Which operators carry a lower bound: the π electrons of the molecule O=C1C=CC1 with its C3–C4 bond stretched to 1.70 Å

The molecule C₄H₄O (SMILES O=C1C=CC1, with its heavy atoms numbered from the left), with its C3–C4 bond stretched from 1.34 to 1.70 Å. Bond lengths in Å: O–C2 1.20. We keep 4 electrons in 4 localized RHF/6-31G orbitals, and freeze the other 32. Filled in the mean field: 1 = π(O–C2), 2 = π(C3–C4). Empty: 3 = π*(C3–C4), 4 = π*(O–C2).

Let a_p and b_p remove an up and a down electron from orbital p, and E_pq = a_p†a_q + b_p†b_q. Then H = Σ h_pq E_pq + ½ Σ (pq|rs) (E_pq E_rs − δ_qr E_ps) is defined by these rounded integrals, with h_pq = h_qp and (pq|rs) = (qp|rs) = (rs|pq). Any others are set to zero. That can drop small repulsion integrals, apart from their mean field, which we add to h. With that and the rounding, this H is only a model of the active space. Energies are in millihartree.
h11 = −1530, h22 = −1220, h33 = −951, h44 = −1128, h12 = −97, h13 = 35, h14 = −23, h23 = −93, h24 = 66, h34 = 77
(11|11) = 579, (11|22) = 232, (11|33) = 211, (11|44) = 492, (22|22) = 393, (22|33) = 392, (22|44) = 300, (33|33) = 469, (33|44) = 260, (44|44) = 532
(12|12) = 12, (13|13) = 16, (14|14) = 141, (23|23) = 120, (24|24) = 39, (34|34) = 19
(11|12) = 23, (11|13) = −54, (11|14) = 106, (11|23) = 28, (11|24) = −59, (11|34) = −38, (22|12) = −3, (22|13) = 17, (22|14) = −50, (22|23) = 33, (22|24) = 33, (22|34) = 30, (33|12) = −19, (33|13) = 34, (33|14) = −36, (33|23) = −48, (33|24) = 40, (33|34) = 15, (44|12) = 38, (44|13) = −29, (44|14) = −13, (44|23) = 49, (44|24) = −65, (44|34) = −15
(12|13) = −3, (12|14) = −19, (12|23) = 13, (12|24) = −16, (13|14) = −31, (13|23) = −23, (13|24) = 6, (13|34) = 3, (14|23) = −5, (14|24) = 11, (14|34) = −20, (23|24) = 13, (23|34) = 32, (24|34) = 19

E₀ is the lowest energy of this finite-basis H for 4 electrons with total spin 0. ⟨H⟩ is linear in the moments γ_pq = ⟨E_pq⟩ and Γ(pq|rs) = ⟨E_pq E_rs⟩ − δ_qr γ_ps, the spin-free one- and two-electron reduced density matrices (RDMs). As H is real, we can take the state to be real, with γ_pq = γ_qp and Γ(pq|rs) = Γ(rs|pq) = Γ(qp|sr). Minimizing ⟨H⟩ over all values of the moments that meet a chosen set of necessary conditions is a semidefinite program, and gives a lower bound (the variational 2-RDM method, or bootstrap).

Our operators are the excitations E_pq, the triplet excitations M_pq = √6 b_p†a_q, the singlet pairs S_pq = b_q a_p + b_p a_q, the triplet pairs T_pq = √6 a_q a_p, the hole pairs S† and T†, and c_p = √2 a_p and c†. The square roots only clear fractions. Averaging a state over all directions of its spin leaves γ and Γ unchanged, so we always do so, for trial states too. Then γ and Γ determine the averages of our operators' products. Normal ordering gives
⟨E_pq†E_rs⟩ = δ_pr γ_qs + Γ(qp|rs)
⟨M_pq†M_rs⟩ = 3δ_pr γ_qs − Γ(qp|rs) − 2Γ(qs|rp)
⟨S_pq†S_rs⟩ = Γ(pr|qs) + Γ(ps|qr)
For holes, add 2δ_pq w_rs + 2δ_rs w_pq − δ_ps w_rq − δ_rq w_ps to each Γ(pq|rs), where w = δ − γ.

The N-representability conditions that we impose are:
- Sum rules, two for the number of electrons and one for the total spin: R = Σ γ_pp − 4, R_pq = Σ_r Γ(pq|rr) − 3γ_pq and V_pq = Σ_r Γ(pr|rq) are zero.
- Box bounds: 0 ≤ γ_pp ≤ 2, 0 ≤ Γ(pp|qq) ≤ 4, and any other γ is within ±1 and Γ within ±2.
- ⟨A†A⟩ ≥ 0 for each single operator A above.
- The square O†O has ⟨O†O⟩ ≥ 0 for every real combination O of the operators in a chosen basis, so that their moment matrix ⟨A†B⟩ is positive semidefinite. It has a block for each type of operator, and the constant 1 counts as type E. Complete blocks give the P (S, T), Q (S†, T†) and G (E, M) conditions.

This H is small enough to diagonalize, so we do that first. To make a trial state, we take the main kets of the exact lowest state, and optimize and round their amplitudes. This trial state, which we don't normalize, gives an upper bound. In its kets, pq creates the singlet pair a_p†b_q† + a_q†b_p†, and pp creates a_p†b_p†.
ψ = 200|11 22⟩ − 52|11 33⟩ − 33|22 44⟩ − 16|12 33⟩ − 13|11 23⟩ + 13|22 34⟩ + 9|33 44⟩ + 8|13 22⟩ − 8|13 24⟩ − 8|14 22⟩ − 6|22 33⟩ + 5|11 24⟩ − 4|11 44⟩ − 3|24 33⟩ − 2|14 23⟩ + 2|14 33⟩ + 2|23 44⟩
Its energy is U ≈ −3687.210, and its correlation energy, counted from its first ket, is 63. The orbitals hold 1.91, 1.85, 0.17 and 0.07 electrons. By the gap we mean U minus the lower bound, and by a gain or loss a rise or fall of the lower bound. We also use E₀ to judge our progress and decide when to stop.

We start with all 73 operators in the basis. The bound is then −3689.701, and the gap is 2.491. Adding the T1 and T2 conditions as well, ⟨O†O + OO†⟩ ≥ 0 for every cubic O, would leave 0.276. The question is which of our operators the bound needs, if we let the gap grow to a limit of about 17. Choices are made before rounding, and ties or very near ties are broken arbitrarily. Gains, losses and computed bounds follow from the rounded gaps, so a very small gain or loss shows as zero. Moments, matrix entries, weights and other diagnostics are each rounded from unrounded values, so they can disagree in the last digits, or show as zero when small. Numbers are computed in floating point unless they are called proved. Proved bounds are rounded outwards, and the windows between them come from the printed numbers, as do percentages. By the minimizer we mean the optimal moments, taken near their analytic centre if they aren't unique.

Leaving aside the smallest blocks:
block | operators | gap without it | gap with no other block
E | 17 | 10.26 | 54.6
M | 16 | 4.89 | 526
S | 10 | 5.13 | 752
S† | 10 | 4.02 | 724
T | 6 | 2.491 | 5453
T† | 6 | 2.491 | 5453

The dual solution is a certificate: it writes ⟨H⟩ as the bound plus nonnegative terms, such as weighted squares. A term's slack is its value in ψ, so the slacks add up to the gap and show where the bound, or ψ, falls short. In a tight certificate, an operator's square can therefore have a large weight only if the operator nearly annihilates ψ. A certificate's split into squares isn't unique, so squares that we quote in different places can come from different splits.

These are some of the certificate's main squares:
weight | operator | slack
149 | S14† + 0.43 S11† − 0.24 S23† + 0.21 S24† + … | 0.10
125 | E33 + 0.93 E22 + 0.39 E24 − 1.92 + … | 0.33
74 | M14 + 0.23 M24 − 0.21 M22 − 0.17 M41 + … | 0.34
42 | S44 − 0.3 S24 + 0.2 S33 + 0.18 S11 + … | 0.35
38 | S33 + 0.45 S24 + 0.39 S34 + 0.25 S22 + … | 0.08
30 | M23 − 0.58 M22 − 0.36 M33 + 0.29 M24 + … | 0.32
27 | S22† + 0.26 S33† + 0.23 S11† + 0.13 S23† + … | 0.16
Since S14† puts an electron into the nearly full π(O–C2), it nearly annihilates ψ, and its square averages to only 0.030 there.
The sum E22 + E33 counts the electrons in π(C3–C4) and π*(C3–C4) together, and that number fluctuates much less than its parts: its variance is 0.027 in ψ, against 0.29 for E33 alone.
To see why M14 and M41 go together, note that M14|22 44⟩ = −M41|11 22⟩. These kets have amplitudes −33 and 200 in ψ, so they cancel in M14 − 0.17 M41. Its square averages to 0.033 in ψ, against 0.19 for M14 alone.

We first remove the whole of blocks T, T†, c and c†, which leaves a gap of 2.579. We then try removing each operator in turn, and drop E11, E44, M12, M43 and M44, which add little. That leaves a gap of 2.620. From here we remove one operator at a time. Removing an operator is like adding an infinite ε to its diagonal entry in the moment matrix. As ε grows, the bound falls at the rate Z, the operator's diagonal entry in the certificate's Gram matrix. But Z shrinks as other operators take over, at first over the range r = −Z/(dZ/dε). So Zr is a rough guide to the loss. It is usually too low, and far too low if the others can't take over fully. One extra solve gives Z and r for every operator, from the interior-point solver's Hessian on the central path at a barrier weight of gap/200. The first time, we try every removal by solving again. After that we try the four with the least Zr, five at random, and those that lost least when last tried. We take the one that loses least, and the tables show it with a random sample of the others that we tried.

With 48 operators left, the gap is 2.620. We try 48 removals, and show 8.
operator | Z | r | Zr | loss
E21 | 7.2 | 0.033 | 0.24 | 0.56
M22 | 20 | 0.018 | 0.36 | 0.47
M24 | 7.4 | 0.065 | 0.48 | 0.77
M33 | 15 | 0.0083 | 0.12 | 0.127
M34 | 4.8 | 0.049 | 0.24 | 0.256
S44 | 50 | 0.013 | 0.65 | 2.10
S23† | 20 | 0.0022 | 0.044 | 0.062
S24† | 12 | 0.024 | 0.29 | 0.49
We remove S23†, which puts a singlet pair into π(C3–C4) and π*(C3–C4). That makes the constant matter more: its loss rises from 4.86 to 6.50.
The new minimizer has Γ(12|23) = −0.057 (−0.044 in ψ; coefficient 26 in ⟨H⟩, counting every term with this moment) and γ13 = 0.063 (0.053 in ψ; coefficient 70 in ⟨H⟩). For A = S23†, B = S12†, C = S33† and D = S34†,
⟨A†A⟩ = 2 − γ22 − γ33 + Γ(22|33) + Γ(23|32) = 0.0140
⟨A†B⟩ = −γ13 + Γ(12|23) + Γ(13|22) = 0.0113, ⟨B†B⟩ = 2 − γ11 − γ22 + Γ(11|22) + Γ(12|21) = 0.043
⟨A†C⟩ = −2γ23 + 2Γ(23|33) = 0.215, ⟨B†C⟩ = 2Γ(13|23) = 0.293, ⟨C†C⟩ = 4 − 4γ33 + 2Γ(33|33) = 3.63
⟨A†D⟩ = −γ24 + Γ(23|34) + Γ(24|33) = −0.027, ⟨B†D⟩ = Γ(13|24) + Γ(14|23) = −0.110, ⟨C†D⟩ = −2γ34 + 2Γ(33|34) = 0.04, ⟨D†D⟩ = 2 − γ33 − γ44 + Γ(33|44) + Γ(34|43) = 1.79
So O = A + 0.5B − 0.1C + 0.05D has ⟨O†O⟩ = −0.0041, against 0.0018 in ψ.

Next we remove these, with the gap after each: E12 → 2.777; E43 → 2.868.

With 45 operators left, the gap is 2.868. We try 11 removals, and show 5.
operator | Z | r | Zr | loss
E14 | 12 | 0.0061 | 0.073 | 0.37
E23 | 28 | 0.0077 | 0.22 | 0.67
E41 | 0.38 | 0.16 | 0.061 | 0.109
M22 | 26 | 0.029 | 0.75 | 0.67
S12 | 0.49 | 0.21 | 0.10 | 0.093
We remove S12, which takes a singlet pair from π(O–C2) and π(C3–C4).
The new minimizer has Γ(11|44) = 0.0095 (0.0111 in ψ) and Γ(34|43) = −0.015 (0.003 in ψ; coefficient 19 in ⟨H⟩). For A = S14, B = S34, C = S11 and D = S12,
⟨A†A⟩ = Γ(11|44) + Γ(14|41) = 0.00673
⟨A†B⟩ = Γ(13|44) + Γ(14|43) = −0.0087, ⟨B†B⟩ = Γ(33|44) + Γ(34|43) = 0.0323
⟨A†C⟩ = 2Γ(11|14) = −0.1535, ⟨B†C⟩ = 2Γ(13|14) = 0.224, ⟨C†C⟩ = 2Γ(11|11) = 3.77
⟨A†D⟩ = Γ(11|24) + Γ(12|41) = 0.0288, ⟨B†D⟩ = Γ(13|24) + Γ(14|23) = −0.131, ⟨C†D⟩ = 2Γ(11|12) = 0.08, ⟨D†D⟩ = Γ(11|22) + Γ(12|21) = 1.80
So O = A − 0.3B + 0.06C − 0.04D has ⟨O†O⟩ = −0.0010, against 0.0012 in ψ.

With 44 operators left, the gap is 2.961. We try 15 removals, and show 6.
operator | Z | r | Zr | loss
E41 | 0.49 | 0.16 | 0.078 | 0.15
M21 | 2.9 | 0.10 | 0.29 | 0.53
M33 | 13 | 0.011 | 0.14 | 0.12
M34 | 4.3 | 0.060 | 0.26 | 0.33
S24 | 35 | 0.048 | 1.7 | 1.45
S34† | 0.54 | 0.71 | 0.38 | 0.89
We remove M33, which flips the spin in π*(C3–C4). That makes S33† matter more: its loss rises from 0.46 to 0.66.
The new minimizer has Γ(13|31) = −0.111 (−0.130 in ψ; coefficient 16 in ⟨H⟩) and Γ(11|22) = 3.573 (3.548 in ψ). For A = M33, B = M11, C = M22 and D = M34,
⟨A†A⟩ = 3γ33 − 3Γ(33|33) = 0.0609
⟨A†B⟩ = −Γ(11|33) − 2Γ(13|31) = −0.03276, ⟨B†B⟩ = 3γ11 − 3Γ(11|11) = 0.0664
⟨A†C⟩ = −Γ(22|33) − 2Γ(23|32) = −0.0190, ⟨B†C⟩ = −Γ(11|22) − 2Γ(12|21) = −0.0290, ⟨C†C⟩ = 3γ22 − 3Γ(22|22) = 0.0590
⟨A†D⟩ = 3γ34 − 3Γ(33|34) = −0.0678, ⟨B†D⟩ = −Γ(11|34) − 2Γ(13|41) = −0.0005, ⟨C†D⟩ = −Γ(22|34) − 2Γ(23|42) = 0.0182, ⟨D†D⟩ = 3γ44 − 2Γ(33|44) − Γ(34|43) = 0.1413
So O = A + 0.7B + 0.5C + 0.4D has ⟨O†O⟩ = −0.0016, against 0.016 in ψ.

Next we remove M11, which leaves a gap of 3.32.

With 42 operators left, the gap is 3.32. We try 16 removals, and show 8.
operator | Z | r | Zr | loss
E21 | 13 | 0.079 | 1.0 | 1.52
E31 | 0.44 | 0.64 | 0.28 | 0.37
E41 | 0.58 | 0.17 | 0.10 | 0.30
M13 | 3.3 | 0.064 | 0.21 | 0.50
M34 | 2.4 | 0.13 | 0.31 | 0.50
S14 | 61 | 0.012 | 0.73 | 1.11
S33 | 3.3 | 0.016 | 0.053 | 11.91
S44† | 1.9 | 1.1 | 2.1 | 4.21
We remove E41, which moves an electron from π(O–C2) to π*(O–C2).
The new minimizer has Γ(14|23) = 0.13 (0.03 in ψ; coefficient −10 in ⟨H⟩). For A = E14, B = E23, C = E32 and D = E41,
⟨A†A⟩ = γ44 + Γ(14|41) = 0.069
⟨A†B⟩ = Γ(14|32) = −0.014, ⟨B†B⟩ = γ33 + Γ(23|32) = 0.150
⟨A†C⟩ = Γ(14|23) = 0.126, ⟨B†C⟩ = Γ(23|23) = −0.465, ⟨C†C⟩ = γ22 + Γ(23|32) = 1.84
⟨A†D⟩ = Γ(14|14) = −0.327, ⟨B†D⟩ = Γ(14|23) = 0.126, ⟨C†D⟩ = Γ(14|32) = −0.01, ⟨D†D⟩ = γ11 + Γ(14|41) = 1.91
So O = A − 0.8B − 0.3C + 0.2D has ⟨O†O⟩ = −0.039, against 0.015 in ψ.

With 41 operators left, the gap is 3.62. We try 13 removals, and show 5.
operator | Z | r | Zr | loss
E31 | 0.39 | 0.71 | 0.28 | 0.53
M13 | 3.9 | 0.071 | 0.28 | 0.55
M34 | 2.1 | 0.17 | 0.36 | 0.53
S12† | 7.5 | 0.034 | 0.26 | 2.34
S33† | 0.94 | 0.13 | 0.12 | 0.61
We remove M34, which moves an electron from π*(O–C2) to π*(C3–C4) and flips its spin.
The new minimizer has γ33 = 0.162 (0.169 in ψ) and Γ(23|43) = −0.028 (−0.021 in ψ; coefficient 64 in ⟨H⟩). For A = M23, B = M34, C = M32 and D = M31,
⟨A†A⟩ = 3γ33 − 2Γ(22|33) − Γ(23|32) = 0.4013
⟨A†B⟩ = −3Γ(23|43) = 0.0836, ⟨B†B⟩ = 3γ44 − 2Γ(33|44) − Γ(34|43) = 0.161
⟨A†C⟩ = −3Γ(23|23) = 1.394, ⟨B†C⟩ = 3γ24 − Γ(23|34) − 2Γ(24|33) = 0.074, ⟨C†C⟩ = 3γ22 − 2Γ(22|33) − Γ(23|32) = 5.473
⟨A†D⟩ = −3Γ(13|23) = −0.443, ⟨B†D⟩ = 3γ14 − Γ(13|34) − 2Γ(14|33) = −0.15, ⟨C†D⟩ = 3γ12 − 2Γ(12|33) − Γ(13|32) = −0.01, ⟨D†D⟩ = 3γ11 − 2Γ(11|33) − Γ(13|31) = 5.35
So O = A − 0.3B − 0.25C + 0.07D has ⟨O†O⟩ = −0.0074, against 0.015 in ψ.

With 40 operators left, the gap is 4.15. We try 13 removals, and show 6.
operator | Z | r | Zr | loss
E14 | 5.5 | 0.048 | 0.26 | 0.73
E31 | 0.48 | 0.87 | 0.42 | 0.72
M22 | 15 | 0.058 | 0.87 | 1.65
M42 | 0.057 | 4.5 | 0.26 | 0.60
S12† | 6.4 | 0.028 | 0.18 | 1.98
S33† | 1.1 | 0.16 | 0.18 | 0.80
We remove M42, which moves an electron from π(C3–C4) to π*(O–C2) and flips its spin.

With 39 operators left, the gap is 4.75. We try 13 removals, and show 8.
operator | Z | r | Zr | loss
E22 | 121 | 0.10 | 12 | 17.10
E31 | 0.41 | 0.83 | 0.34 | 0.59
E34 | 20 | 0.052 | 1.0 | 1.45
M13 | 4.3 | 0.10 | 0.43 | 0.98
S12† | 8.7 | 0.036 | 0.31 | 2.40
S13† | 12 | 0.10 | 1.2 | 4.04
S33† | 0.80 | 0.18 | 0.14 | 0.76
S34† | 0.77 | 1.2 | 0.92 | 1.63
We remove E31, which moves an electron from π(O–C2) to π*(C3–C4). That makes S33† matter more: its loss rises from 0.76 to 1.10.

Next we remove these, with the gap after each: M13 → 6.01; M21 → 6.76.

With 36 operators left, the gap is 6.76. We try 10 removals, and show 8.
operator | Z | r | Zr | loss
E23 | 24 | 0.030 | 0.72 | 1.76
M14 | 24 | 0.023 | 0.55 | 0.85
M22 | 5.5 | 0.058 | 0.32 | 0.89
M23 | 58 | 0.20 | 12 | 3.31
M24 | 5.7 | 0.15 | 0.86 | 1.86
S14 | 87 | 0.031 | 2.7 | 3.75
S22† | 9.1 | 0.018 | 0.16 | 6.93
S33† | 1.0 | 0.28 | 0.28 | 3.18
We remove M14, which moves an electron from π*(O–C2) to π(O–C2) and flips its spin. That makes S44† matter more: its loss rises from 7.88 to 15.78.
The new minimizer has Γ(12|24) = 0.015 (0.049 in ψ; coefficient −32 in ⟨H⟩) and Γ(14|14) = −0.35 (−0.31 in ψ; coefficient 141 in ⟨H⟩). For A = M14, B = M22, C = M41 and D = M31,
⟨A†A⟩ = 3γ44 − 2Γ(11|44) − Γ(14|41) = 0.213
⟨A†B⟩ = −2Γ(12|24) − Γ(14|22) = 0.052, ⟨B†B⟩ = 3γ22 − 3Γ(22|22) = 0.017
⟨A†C⟩ = −3Γ(14|14) = 1.055, ⟨B†C⟩ = −2Γ(12|24) − Γ(14|22) = 0.05, ⟨C†C⟩ = 3γ11 − 2Γ(11|44) − Γ(14|41) = 5.73
⟨A†D⟩ = −3Γ(13|14) = −0.38, ⟨B†D⟩ = −2Γ(12|23) − Γ(13|22) = −0.03, ⟨C†D⟩ = −2Γ(11|34) − Γ(13|41) = 0.00, ⟨D†D⟩ = 3γ11 − 2Γ(11|33) − Γ(13|31) = 5.45
So O = A − 0.7B − 0.2C + 0.1D has ⟨O†O⟩ = −0.048, against 0.056 in ψ.

Next we remove these, with the gap after each: M22 → 8.19; M41 → 9.26.

With 33 operators left, the gap is 9.26. We try 11 removals, and show 8.
operator | Z | r | Zr | loss
E23 | 42 | 0.034 | 1.4 | 2.30
E42 | 1.6 | 1.9 | 3.0 | 4.58
M24 | 2.7 | 0.16 | 0.43 | 0.95
S33 | 22 | 0.22 | 4.8 | 24.1
S11† | 114 | 0.90 | 103 | 81.1
S12† | 35 | 0.11 | 3.9 | 14.49
S14† | 152 | 0.092 | 14 | 41.1
S22† | 5.9 | 0.029 | 0.17 | 6.20
We remove M24, which moves an electron from π*(O–C2) to π(C3–C4) and flips its spin. That makes E32 matter more: its loss rises from 2.88 to 4.10.
The new minimizer has γ33 = 0.154 (0.169 in ψ) and Γ(23|24) = −0.05 (−0.01 in ψ; coefficient 26 in ⟨H⟩). For A = M23, B = M24, C = M32 and D = M31,
⟨A†A⟩ = 3γ33 − 2Γ(22|33) − Γ(23|32) = 0.402
⟨A†B⟩ = 3γ34 − 2Γ(22|34) − Γ(23|42) = −0.035, ⟨B†B⟩ = 3γ44 − 2Γ(22|44) − Γ(24|42) = 0.18
⟨A†C⟩ = −3Γ(23|23) = 1.395, ⟨B†C⟩ = −3Γ(23|24) = 0.16, ⟨C†C⟩ = 3γ22 − 2Γ(22|33) − Γ(23|32) = 5.52
⟨A†D⟩ = −3Γ(13|23) = −0.50, ⟨B†D⟩ = −Γ(13|24) − 2Γ(14|23) = −0.08, ⟨C†D⟩ = 3γ12 − 2Γ(12|33) − Γ(13|32) = 0.05, ⟨D†D⟩ = 3γ11 − 2Γ(11|33) − Γ(13|31) = 5.46
So O = A + 0.4B − 0.3C + 0.1D has ⟨O†O⟩ = −0.031, against 0.024 in ψ.

Next we remove these, with the gap after each: M31 → 12.39; M23 → 12.39; M32 → 12.39.

With 29 operators left, the gap is 12.39. We try 10 removals, and show 8.
operator | Z | r | Zr | loss
E14 | 15 | 0.087 | 1.3 | 4.38
E21 | 17 | 0.15 | 2.6 | 3.51
E23 | 68 | 0.046 | 3.1 | 3.12
E32 | 6.8 | 0.49 | 3.3 | 5.59
E42 | 1.1 | 1.8 | 2.0 | 3.14
S13 | 6.9 | 0.10 | 0.69 | 3.13
S22 | 2.1 | 1.0 | 2.1 | 4.76
S13† | 25 | 0.038 | 1.0 | 3.84
We remove E23, which moves an electron from π*(C3–C4) to π(C3–C4). That makes S33† matter more: its loss rises from 7.76 to 16.3.

Every removal that we try now would take the gap past our limit, so we stop. A check of all the removals shows that the cheapest, of E42, would raise it to 19.91. We end with these 28 operators, for which the bound is −3702.72 and the gap is 15.51:
Block E: all but E11, E12, E23, E31, E41, E43 and E44
Block S: all but S12
Block S†: all but S23†

Losses don't add. Two operators that can stand in for each other lose more together than the sum, and two that need each other lose less. We try a random 40 of the 261 pairs that share an orbital or a block. These are the three that lose most relative to the sum, the two that lose least, and three more at random:
A | B | without A | without B | without both
1 | E33 | 13.40 | 77.9 | 81.4
E14 | E22 | 4.65 | 12.38 | 136.4
E22 | S22 | 12.38 | 8.68 | 34.5
E32 | S33† | 4.70 | 16.3 | 96.5
E34 | S44 | 24.2 | 32.8 | 117.5
S14 | S14† | 9.50 | 57.2 | 524
S44 | S24† | 32.8 | 6.26 | 61.7
S11† | S13† | 118.1 | 35.7 | 122.7

For comparison, a greedy search upwards from an empty basis picks these, with the gap after each: M11, M12 and M14 → 4440; M13 → 3906; M44 → 3427; M24 → 3012; M41 → 2634; M34 → 2229; M23 → 1859; M22 → 1398; M43 → 1070; M32 → 776; M42 → 590; S11† and S14† → 437; S44† → 359; M31 → 280.0; S13† → 223.9; S22† → 198.3; S33† → 156.3; S24† → 124.3; S23† → 100.7; T23, T24 and T34 → 66.4; S12† → 58.4; T13 → 54.3; S34† → 50.5.

For a proof in whole numbers, we take the conditions that we chose, and leave out operators or split blocks wherever that loses little. We then search for whole numbers near their sum-of-squares certificate for 4⟨H⟩, by lattice reduction and simulated annealing, having found nothing good enough for 2⟨H⟩. Each Gram matrix Z below is given by its lower triangle. It is positive semidefinite, since in Gaussian elimination every pivot is positive, and so Σ Z_AB ⟨A†B⟩ ≥ 0.

1: 733
E33: −426 253
E22: −357 208 174
E34: −2 14 1 157
E13: −53 42 26 76 149
E24: −265 150 128 4 24 120
E21: 177 −114 −88 20 −12 −37 98
E14: −86 60 43 26 90 22 −40 74
E32: 16 −12 −8 −16 −28 −4 6 −19 6
E42: −41 26 20 12 25 16 −10 18 −5 6
Pivots: 733, 5.4, 0.08, 108, 100, 15, 4.9, 3.6, 0.26, 0.17

S23: 649
S14: 0 368
S44: 32 18 282
S24: 131 −145 −100 249
S33: −160 −50 15 56 192
S34: 88 −133 23 64 67 114
S13: −86 8 −16 0 −7 −42 29
S11: 0 32 62 −34 −1 −8 −1 16
S22: 0 −13 21 17 43 26 −9 3 13
Pivots: 649, 368, 280, 130, 97, 5.9, 1.0, 0.08, 0.03

S14†: 479
S11†: 250 440
S12†: −132 −13 280
S22†: −14 9 −21 257
S13†: −148 −154 −20 32 103
S24†: 173 16 −65 −1 −20 96
S33†: 18 17 −32 77 7 8 26
S44†: 26 79 13 10 −24 −6 4 16
S34†: −25 −54 −1 2 16 0 −1 −10 7
Pivots: 479, 310, 234, 252, 26, 8.4, 0.09, 0.11, 0.006

Sum rules: −2300 R + 432 R11 + 248 R12 + 84 R13 − 356 R14 + 216 R22 + 264 R23 − 208 R24 + 280 R33 − 24 R34 + 639 R44 − 186 V11 − 12 V12 + 104 V13 + 76 V14 − 144 V22 + 16 V23 + 112 V24 − 31 V33 − 148 V34 − 171 V44
Subtract the averages of all these from 4⟨H⟩. For example, these coefficients of 4⟨H⟩ split as follows:
γ12: −776 = 178 (E) − 210 (S†) − 744 (sum rules)
γ23: −744 = 8 (E) + 40 (S†) − 792 (sum rules)
Γ(11|14): 848 = 128 (S) + 1000 (S†) − 280 (sum rules)
Γ(11|23): 224 = −40 (S†) + 264 (sum rules)
Γ(11|24): −472 = −264 (S†) − 208 (sum rules)
Γ(12|21): 48 = 98 (E) + 280 (S†) − 330 (sum rules)
Γ(14|14): 564 = 248 (S) + 316 (S†)
Γ(14|22): −400 = 86 (E) − 130 (S†) − 356 (sum rules)
Γ(22|23): 264 = −16 (E) + 280 (sum rules)
Γ(23|23): 480 = 172 (S) + 308 (S†)
The remainder is −14819 + 50Γ(11|44) + 7Γ(22|33), which by the box bounds is at least −14819.
So E₀ ≥ −14819/4. The computed bound was −3702.72, so this shorter proof gives up 2.03.

With the trial state, we have proved −3704.75 ≤ E₀ ≤ −3687.20, a window of 17.55, or 28% of ψ's correlation energy. Our earlier diagonalization gave E₀ ≈ −3687.49, so the lower bound is off by 17.26 and the upper by 0.29.